Anticommutation bounds for the Kitaev–Ising model on a ring of 7 with one edge capped

With Pauli matrices X, Y, Z on 8 sites, H is the sum of
−ZᵢZⱼ − 2XᵢXⱼ on i–j = 1–8, 2–3, 5–6
−ZᵢZⱼ − 2YᵢYⱼ on i–j = 1–2, 4–5, 6–7
−3ZᵢZⱼ on i–j = 1–7, 2–8, 3–4
Bound its lowest eigenvalue E₀.

Bounds, including those on the stars' eigenvalues, are rounded outwards (lower ones down, upper ones up). Percentages come from the printed bounds.

The 15 terms alone give E₀ ≥ −6×1 − 6×2 − 3×3 = −27. If strings P anticommute in pairs, (Σ cP)² = Σ c². Split H into such groups, and add up their minima:
  −2X₁X₈ − 3Z₁Z₇ ≥ −√13
  −2X₂X₃ − 2Y₁Y₂ − 3Z₂Z₈ ≥ −√17
  −Z₅Z₆ − 2Y₆Y₇ ≥ −√5
  −2X₅X₆ − Z₄Z₅ ≥ −√5
  −2Y₄Y₅ − 3Z₃Z₄ ≥ −√13
  the 4 terms left, one by one, ≥ −4
So E₀ ≥ −4×1 − 2×√13 − √17 − 2×√5 ≥ −19.807.

Halving some terms between two groups does better:
  −Z₁Z₈ ≥ −1
  −X₁X₈ − Z₁Z₂ ≥ −√2
  −X₁X₈ − Y₁Y₂ − 1.5Z₁Z₇ ≥ −√4.25
  −Z₂Z₃ ≥ −1
  −2X₂X₃ − Y₁Y₂ − 3Z₂Z₈ ≥ −√14
  −Z₅Z₆ − Y₆Y₇ ≥ −√2
  −X₅X₆ − Z₄Z₅ ≥ −√2
  −X₅X₆ − Z₆Z₇ ≥ −√2
  −2Y₄Y₅ − 3Z₃Z₄ ≥ −√13
  −Y₆Y₇ − 1.5Z₁Z₇ ≥ −√3.25
So E₀ ≥ −2×1 − 4×√2 − √4.25 − √14 − √13 − √3.25 ≥ −18.869.

Or split H into stars, each with half of each of one site's bonds. Their lowest eigenvalues are at least −2.95 for {1,2}, −2.303 for {3,4,7,8} and −2.001 for {5,6}, so E₀ ≥ −19.114.

From above, take a stabilizer state with Z₁Z₈ = Z₂Z₃ = Z₅Z₆ = X₅X₆ = Z₁Z₂ = Z₁Z₇ = Z₃Z₄ = +1. Then Z₂Z₈ = Z₁Z₈·Z₁Z₂ = +1. The other 7 terms average 0, as each anticommutes with one of these (X₁X₈ with Z₁Z₂, X₂X₃ with Z₁Z₂, Y₁Y₂ with Z₁Z₈, Z₄Z₅ with X₅X₆, Y₄Y₅ with Z₅Z₆, Z₆Z₇ with X₅X₆, Y₆Y₇ with Z₅Z₆). So E₀ ≤ −3×3 − 2 − 4×1 = −15.

Diagonalization certifies −17.63323 ≤ E₀ ≤ −17.63322. Relative to that upper bound, the groups are 7.0% off, the stars 8.4% and the stabilizer state 15%. A moment bound minimizes ⟨H⟩ requiring only ⟨O†O⟩ ≥ 0, for O in the span of 1 and:
  the 24 single Paulis (52 moments after symmetry): no gain over −27
  the 15 terms, knowing only which anticommute (Lovász): E₀ ≥ −18.696, 6.0% off
  the terms, with their true products (97 moments): E₀ ≥ −18.689, 6.0% off
  + all strings on a site or bond (326 moments): E₀ ≥ −17.947, 1.8% off
  + products of touching terms (531 moments, 0.2 s): E₀ ≥ −17.6391, 0.033% off
  + products of any two terms (1041 moments, 1 s): E₀ ≥ −17.63323, <0.001% off

Uncertified means of each type of term:
term | Lovász | last relaxation | a ground state
ZZ on 1–8, 2–3, 5–6 | 0.906 | 0.906 | 0.906
XX | 0.614 | 0.431 | 0.431
ZZ on 1–2, 4–5, 6–7 | 0.746 | 0.825 | 0.825
YY | 0.482 | 0.398 | 0.398
ZZ on 1–7, 2–8, 3–4 | 0.797 | 0.829 | 0.829